Weighted Anderson clusters for the spin-1 Heisenberg trimerized chain

Each cell n ∈ ℤ has spins aₙ, bₙ and cₙ of length 1 (ħ = 1), and

H = Σₙ [aₙ·bₙ + bₙ·cₙ + 0.75 cₙ·aₙ₊₁].

Bound the ground-state energy per cell, e, by sharing each coupling among its copies in a finite cluster, equally and then optimally.

Gaps and percentage ranges come from the printed, rounded bounds, and the ranges are rounded outwards (lower ends down, upper ends up).

If the translates of K add up to H, then e is at least K's lowest level. All bounds are verified and rounded outwards. On the consecutive sites a₁, b₁, c₁, a₂ (written a₁…a₂), equal shares give

K = a₁·b₁ + b₁·c₁ + (3/4) c₁·a₂.

For total spin 0, with a₁ + b₁ of length 0, 1 or 2, the matrix is [[−7/2, 2√3/3, 0], [2√3/3, −9/4, √15/6], [0, √15/6, 1/4]]. The sectors of K begin at −4.2131 for total spin 0 (3 multiplets), −3.804 for 1 (6), −2.691 for 2 (6), −0.489 for 3 (3) and 2.75 for 4 (1). The lowest is a root of 32λ³ + 176λ² + 150λ − 99. So e ≥ −4.214.

On a₁…b₂, equal shares give

K = (1/2) (a₁·b₁ + a₂·b₂) + b₁·c₁ + (3/4) c₁·a₂.

The lowest sectors of K begin at −3.693 for total spin 0 (6 multiplets), −3.964 for 1 (15), −3.205 for 2 (15) and −2.099 for 3 (10). So e ≥ −3.964.

The lowest multiplet has ⟨a₁·b₁⟩ = −1.39 and ⟨a₂·b₂⟩ = −1.54. To first order, moving part of a positive coupling to a copy with a higher mean raises the level. Optimizing and rounding gives

K = 0.6 a₁·b₁ + 0.4 a₂·b₂ + b₁·c₁ + 0.75 c₁·a₂.

The lowest sectors of K begin at −3.699 for total spin 0, −3.957 for 1, −3.234 for 2 and −2.146 for 3. So e ≥ −3.957.

Matrix-product states of bond dimension χ give e ≤ −3.714 (χ = 2), −3.785 (χ = 4), −3.860 (χ = 8) and −3.861 (χ = 16 to 48). For 8 of the 16 clusters tried, picked by their results, the table has the lower bound with equal shares, that level's total spin, and the bound with optimized shares. A gap is the distance to −3.861 as a fraction of |e| ≈ 3.861.

cluster | spins | states | equal shares | total spin | gap | optimized | gap | time
a₁…a₂ | 4 | 81 | −4.214 | 0 | 9.1% | −4.214 | 9.1% | 0.01 s
a₁…b₂ | 5 | 243 | −3.964 | 1 | 2.7% | −3.957 | 2.5% | 0.03 s
a₁…c₂ | 6 | 729 | −4.082 | 0 | 5.7% | −3.957 | 2.5% | 0.05 s
a₁…a₃ | 7 | 2187 | −3.949 | 1 | 2.3% | −3.905 | 1.1% | 0.1 s
b₁…b₃ | 7 | 2187 | −4.010 | 1 | 3.9% | −3.912 | 1.3% | 0.07 s
c₁…c₃ | 7 | 2187 | −3.949 | 1 | 2.3% | −3.905 | 1.1% | 0.1 s
a₁…b₃ | 8 | 6561 | −3.965 | 0 | 2.7% | −3.905 | 1.1% | 0.3 s
a₁…c₃ | 9 | 19683 | −3.932 | 1 | 1.8% | −3.884 | 0.60% | 0.8 s

So −3.884 ≤ e ≤ −3.861. The lower bound comes from the row a₁…c₃, whose shares are listed below. Optimized, a₁…a₃ already beats the −3.932 of nine spins with equal shares. On a₁…a₃ optimizing gains 0.044. With the rest kept equal, reweighting aₙ·bₙ and bₙ·cₙ alone recovers 50% of the unrounded gain; cₙ·aₙ₊₁ alone, 28% (separate gains need not add up).

On a₁…c₃, the rounded shares below, listed from left to right, prove e ≥ −3.884. At the optimum, some state of the lowest level gives all copies of a term one mean. The means are uncertified.

term | copies' means at equal shares | new shares | common mean at the optimum | trial state
aₙ·bₙ | −1.63, −1.36, −1.27 | 0.13, 0.58, 0.29 | −1.432 | −1.429
bₙ·cₙ | −1.27, −1.36, −1.63 | 0.29, 0.58, 0.13 | −1.432 | −1.429
cₙ·aₙ₊₁ | −1.46, −1.46 | 0.375, 0.375 | −1.358 | −1.338

The classical energy is −2.75, so fluctuations deepen it by 40.4 to 41.3%. Linear spin-wave theory gives −3.7585, above [−3.884, −3.861].

With coupling J on cₙ·aₙ₊₁, the cluster a₁…b₂ has these rounded best shares. The upper bounds use χ ≤ 16.

J | equal-share bound | shares of aₙ·bₙ | e ≥ | e ≤
0.375 | −3.522 | 0.75, 0.25 | −3.456 | −3.384
1.125 | −4.493 | 0.45, 0.55 | −4.491 | −4.381
1.5 | −5.067 | 0.4, 0.6 | −5.052 | −4.930
2.25 | −6.307 | 0.25, 0.75 | −6.233 | −6.099